Ground-state bootstrap of a soft mode with three components

On the whole of ℝ³, with ħ = 1, H = ½(p_x² + p_y² + p_z²) + V and
  V = 2(x² + y² + z²) + 0.25(x² + y² + z²)² − 0.5(x²y² + x²z² + y²z²) + 2xy + xyz.
Bound the ground energy E₀ on both sides.

Bounds, including derived ones, are rounded outwards (lower ones down, upper ones up). Widths, growth factors and percentages come from the printed numbers, and keep two significant digits.

Expanded, V = 0.25x⁴ + 0.25y⁴ + 0.25z⁴ + xyz + 2x² + 2xy + 2y² + 2z². The ground state is invariant under (x, y) → (−x, −y) and (x, y) → (y, x). The partial derivatives of V are
  V_x = x³ + yz + 4x + 2y
  V_y = y³ + xz + 2x + 4y
  V_z = z³ + xy + 4z
Stationarity, ⟨[H, O]⟩ = 0, gives
  O = xp_x: ⟨p_x²⟩ = ⟨x⁴⟩ + ⟨xyz⟩ + 4⟨x²⟩ + 2⟨xy⟩
  O = zp_z: ⟨p_z²⟩ = ⟨z⁴⟩ + ⟨xyz⟩ + 4⟨z²⟩
  O = p_z: ⟨z³⟩ + ⟨xy⟩ + 4⟨z⟩ = 0
So E₀ = ⟨ε⟩, with ε = 0.75x⁴ + 0.75y⁴ + 0.75z⁴ + 2.5xyz + 4x² + 4xy + 4y² + 4z².

Every state has ⟨O†O⟩ ≥ 0, and the ground state also has ⟨O†[H, O]⟩ ≥ 0, as O cannot lower its energy. For O = ∂_x + W, with a polynomial W, these are ⟨P⟩ ≥ 0 and ⟨N⟩ ≥ 0, where
  P = xV_x + W² − W_x, N = ½V_xx − 2WV_x + 0.5|∇W|², and likewise in the other variables.

From below:
  O = ∂_x + 2x + 0.5y + 0.07xz + 0.16yz: P₁ = x⁴ + 0.0049x²z² + 0.0224xyz² + 0.0256y²z² + 0.28x²z + 1.71xyz + 0.16y²z + 8x² + 4xy + 0.25y² − 0.07z − 2
  O = ∂_y + 0.5x + 2y + 0.16xz + 0.07yz: P₂ = 0.0256x²z² + 0.0224xyz² + y⁴ + 0.0049y²z² + 0.16x²z + 1.71xyz + 0.28y²z + 0.25x² + 4xy + 8y² − 0.07z − 2
  O = ∂_z + 0.03 + 2.1z − 0.1x² + 0.14xy − 0.1y² + 0.01z²: P₃ = 0.01x⁴ − 0.028x³y + 0.0396x²y² − 0.002x²z² − 0.028xy³ + 0.0028xyz² + 0.01y⁴ − 0.002y²z² + 1.0001z⁴ − 0.42x²z + 1.588xyz − 0.42y²z + 0.042z³ − 0.006x² + 0.0084xy − 0.006y² + 8.4106z² + 0.106z − 2.0991
  ε − 0.5P₁ − 0.5P₂ − 0.5P₃ = 0.245x⁴ + 0.014x³y − 0.0198x²y² − 0.01425x²z² + 0.014xy³ − 0.0238xyz² + 0.245y⁴ − 0.01425y²z² + 0.24995z⁴ − 0.01x²z − 0.004xyz − 0.01y²z − 0.021z³ − 0.122x² − 0.0042xy − 0.122y² − 0.2053z² + 0.017z + 3.04955
This equals 2.966 + vᵀGv, where the positive pivots of G's Gaussian elimination show that it is a sum of squares:
  v = (z², y², xy, x², z, 1), G = [0.24995, −0.007125, −0.0119, −0.007125, −0.0105, −0.104; −0.007125, 0.245, 0.007, −0.0177, −0.005, −0.061; −0.0119, 0.007, 0.0156, 0.007, −0.002, −0.0021; −0.007125, −0.0177, 0.007, 0.245, −0.005, −0.061; −0.0105, −0.005, −0.002, −0.005, 0.0027, 0.0085; −0.104, −0.061, −0.0021, −0.061, 0.0085, 0.08355], pivots ≈ 0.25, 0.24, 0.015, 0.24, 0.0017, 0.0032
Hence E₀ ≥ 2.966.

From above:
  O = ∂_x + 2.3x: N₄ = −4.6x⁴ − 4.6xyz − 16.9x² − 9.2xy + 4.645
  O = ∂_y + 2.3y: N₅ = −4.6y⁴ − 4.6xyz − 9.2xy − 16.9y² + 4.645
  O = ∂_z + 2.2z: N₆ = −4.4z⁴ − 4.4xyz − 16.1z² + 4.42
  −ε − 0.23N₄ − 0.23N₅ − 0.25N₆ + 0.06V_z = 0.308x⁴ + 0.308y⁴ + 0.35z⁴ + 0.716xyz + 0.06z³ − 0.113x² + 0.292xy − 0.113y² + 0.025z² + 0.24z − 3.2417
This equals −3.42 + Σ vᵀGv:
  v = (z², y², xy, x², z, 1), G = [0.35, −0.0855, −0.096, −0.0855, 0.03, −0.0693; −0.0855, 0.308, 0, −0.081, −0.0805, −0.09975; −0.096, 0, 0.162, 0, 0.122, 0.0835; −0.0855, −0.081, 0, 0.308, −0.0805, −0.09975; 0.03, −0.0805, 0.122, −0.0805, 0.1636, 0.12; −0.0693, −0.09975, 0.0835, −0.09975, 0.12, 0.1783], pivots ≈ 0.35, 0.29, 0.13, 0.24, 0.0070, 0.0063
  v = (yz, xz, y, x), G = [0.171, 0.096, 0.0805, 0.118; 0.096, 0.171, 0.118, 0.0805; 0.0805, 0.118, 0.0865, 0.0625; 0.118, 0.0805, 0.0625, 0.0865], pivots ≈ 0.17, 0.12, 0.0033, 0.0022
Hence E₀ ≤ 3.42.

Give weight 1 to x, y and z and weight 2 to each momentum. Both conditions, for all O up to a total weight, and stationarity, for products of two such O, form a semidefinite program in the moments. Its least and greatest ⟨H⟩ bound E₀, and its duals are checked exactly. The width between the bounds is relative to the zero-point energy, E₀ − min V ≈ 3.07.

constraints | free moments | lower | upper | width | seconds
⟨V⟩ with position moments only | 13 | −0.0001 | none | — | 0.04
weight 2, without ⟨O†[H, O]⟩ ≥ 0 | 12 | 2.981 | none | — | 0.04
weight 2 (13 operators) | 17 | 2.981 | 3.23 | 0.081 | 0.08
weight 3 (32 operators) | 45 | 3.07289 | 3.0758 | 9.5×10⁻⁴ | 0.2
weight 4 (71 operators) | 85 | 3.07304996 | 3.0730553 | 1.7×10⁻⁶ | 1
weight 5 (140 operators) | 165 | 3.07305019 | 3.07305020 | 3.3×10⁻⁹ | 13

Trial states give E₀ ≤ 3.129 (Hartree product) and E₀ ≤ 3.07305020 (24 oscillator states a variable). The bootstrap's upper bound passes the first at weight 3.

With constraints left out at weight 3, each bound's distance from the opposite end of the best interval, [3.07305019, 3.07305020], grows by the factor in brackets:

restriction | lower | upper
no O above weight 2 mixes three variables | 3.07289 (×1.0) | 3.0758 (×1.0)
⟨O†O⟩ only without momenta | 1.97 (×6900) | 3.163 (×33)
⟨O†[H, O]⟩ ≥ 0 only to weight 2, stationarity kept | 2.981 (×570) | 3.23 (×57)
⟨O†O⟩ only to weight 2 | 2.981 (×570) | 3.22 (×53)
no O of weight 3 acts on x or y | 3.008 (×410) | 3.172 (×36)

The same constraints bound other means. The further columns are uncertified.

mean of | certified at weight 3 | a loose optimum at weight 2, without ⟨O†[H, O]⟩ ≥ 0 | Hartree product state
z | [0.01178, 0.01222] | 0.014 | 0 within 10⁻⁴
x² | [0.24846, 0.24939] | 0.27 | 0.23
z² | [0.23163, 0.23224] | 0.24 | 0.23
xy | [−0.05651, −0.05578] | −0.067 | 0 within 10⁻⁴
y²z² | [0.0577, 0.0601] | 0.065 | 0.053
x⁴ | [0.1810, 0.1852] | 0.071 | 0.16
p_x² | [1.0597, 1.0616] | 1.00 | 1.08

The variance of z is at least 0.231, so the dipole sum rule makes its polarizability at least 4 × 0.231² ≥ 0.213. A Gaussian with variances 0.23, 0.23 and 0.23 gives E₀ ≤ 3.1295, above the best upper bound by 1.8% of the zero-point energy. The harmonic approximation min V + ½Σω, with min V ≈ 0 and ω ≈ 1.41, 2, 2.45, gives 2.93, which is provably too low.